Free energy of a sixteen-vertex model on the square lattice

Each edge of the infinite square lattice is empty (0) or carries a bond (1). A vertex has Boltzmann weight 1 with no bond, two bonds in line or two bonds at a right angle; 3 with one bond; 2 with three bonds; and is otherwise forbidden. Bound κ = lim Z^(1/N), where Z sums these weights on a rectangle of N vertices, with the outgoing edges free. The free energy per vertex is −kT ln κ.

Bounds are rounded outwards (lower ones down, upper ones up), and the gaps between them come from the printed numbers.

Let λₙ and μₙ be the growth factors of Z per row on an open strip and on a cylinder, with rows of n vertices. Building Z column by column instead uses a matrix S that is symmetric, because the weights are mirror symmetric. Rayleigh's principle for S, with half of a strip as trial vector, gives κ^(n−m) ≥ λₙ/λₘ for even m < n, and tr Sⁿ gives κⁿ ≤ μₙ for even n (Calkin–Wilf).

Each growth factor is the top eigenvalue of a transfer matrix T, in which a row stands for the n edges that lead to the next. Rows equivalent under spatial symmetry form one class. Entry (i, j) sums the weights of all rows of class j that can follow one of class i. Rows that are forbidden, or that nothing can follow, are left out.

With no vertices a row is one free edge, so λ₀ = 2.
Strip of 1, on 0, 1: T = [8 7; 7 5], so λ₁ = (13 + √205)/2 ≈ 13.659.
Strip of 2, on 00, 01, 11: T = [32 56 25; 28 45 18; 25 36 13] has the characteristic factor x³ − 90x² − 400x + 125, so λ₂ ≈ 94.231.
Cylinder of 2, joined both ways round, on 00, 01, 11: T = [20 22 15; 11 28 7; 15 14 9] has the characteristic factor x³ − 57x² + 427x + 778, so μ₂ ≈ 47.708.
Strip of 3, on 000, 001, 010, 011, 101, 111: T = [128 224 112 200 97 90; 112 177 100 162 69 65; 112 200 80 144 90 64; 100 162 72 116 65 46; 97 138 90 130 49 47; 90 130 64 92 47 33] maps (58, 47, 47, 39, 38, 32) to (37582, 30535, 30740, 25264, 24778, 20768), so 25264/39 ≤ λ₃ ≤ 30740/47. Numerically, λ₃ ≈ 649.74.
Cylinder of 3, on 000, 001, 011, 111: T = [56 186 135 50; 62 124 130 30; 45 130 81 27; 50 90 81 13] maps (28, 23, 19, 16) to (9211, 7538, 6221, 5217), so 5217/16 ≤ μ₃ ≤ 9211/28. Numerically, μ₃ ≈ 327.79.
Strip of 4, on 0000, 0001, 0010, 0011, 0101, 0110, 0111, 1001, 1011, 1111: T = [512 896 896 800 776 400 720 394 690 325; 448 714 788 633 621 360 585 282 493 235; 448 788 720 648 636 288 516 345 575 230; 400 633 648 533 510 256 414 248 416 165; 388 621 636 510 521 260 418 245 413 166; 400 720 576 512 520 208 368 325 460 164; 360 585 516 414 418 184 296 235 331 118; 394 564 690 496 490 325 470 202 352 170; 345 493 575 416 413 230 331 176 299 119; 325 470 460 330 332 164 236 170 238 85] maps (59, 48, 48, 40, 39, 40, 33, 39, 32, 27) to (264469, 214891, 216153, 177639, 175394, 178855, 147021, 174630, 144134, 120852), so 177639/40 ≤ λ₄ ≤ 144134/32. Numerically, λ₄ ≈ 4480.2.
Cylinder of 4, on 0000, 0001, 0011, 0101, 0111, 1111: T = [272 848 840 402 680 175; 212 793 612 297 577 115; 210 612 553 270 398 90; 201 594 540 280 404 89; 170 577 398 202 342 55; 175 460 360 178 220 49] maps (34, 28, 23, 23, 19, 16) to (77278, 63122, 52207, 51426, 43114, 36168), so 51426/23 ≤ μ₄ ≤ 77278/34. Numerically, μ₄ ≈ 2260.7.

Each eigenvalue lies between a Rayleigh quotient and the largest ratio (Tv)ᵢ/vᵢ of a positive vector (Collatz–Wielandt), and what follows uses those enclosures unrounded, or the exact values. The table takes the best m, and gives the least gap so far in ln κ over the estimated entropy, Δ ≈ 1.21 per vertex.
n | m | κ ≥ | κ ≤ | gap/Δ | time
1 | 0 | 6.8294 | – | – | <0.01 s
2 | 0 | 6.8640 | 6.9071 | 0.52% | <0.01 s
3 | 2 | 6.8952 | – | 0.14% | <0.01 s
4 | 2 | 6.89532 | 6.89543 | 0.0013% | <0.01 s
5 | 4 | 6.895406 | – | 0.00029% | <0.01 s
6 | 4 | 6.895407183 | 6.895407453 | 3.2×10⁻⁶% | <0.01 s
7 | 6 | 6.895407407 | – | 5.5×10⁻⁷% | <0.01 s

Parity matters here: λ₂/λ₁ = 6.8989 exceeds κ and μ₃^(1/3) = 6.89497 is below κ. The trial vector may also weight the states 0, 1 along each side of the strip: (5, 4) lifts √(λ₂/λ₀) from 6.86406 to 6.89461, and (5, 4) lifts √(λ₄/λ₂) from 6.8953229 to 6.8954052.

Altogether 6.895407407 ≤ κ ≤ 6.895407453, so 1.9308555968 ≤ ln κ ≤ 1.9308556035. With all weights raised to the powers 1 ∓ 0.0002, μ₆ gives κ ≤ 6.894416865 and κ ≤ 6.896398245. As ln κ is convex in that power, chords to κ ≥ 6.895407407 bound its slope, the mean log weight per vertex: 0.71831 ≤ ⟨ln w⟩ ≤ 0.71843. So the entropy has 1.21242 ≤ ln κ − ⟨ln w⟩ ≤ 1.21255.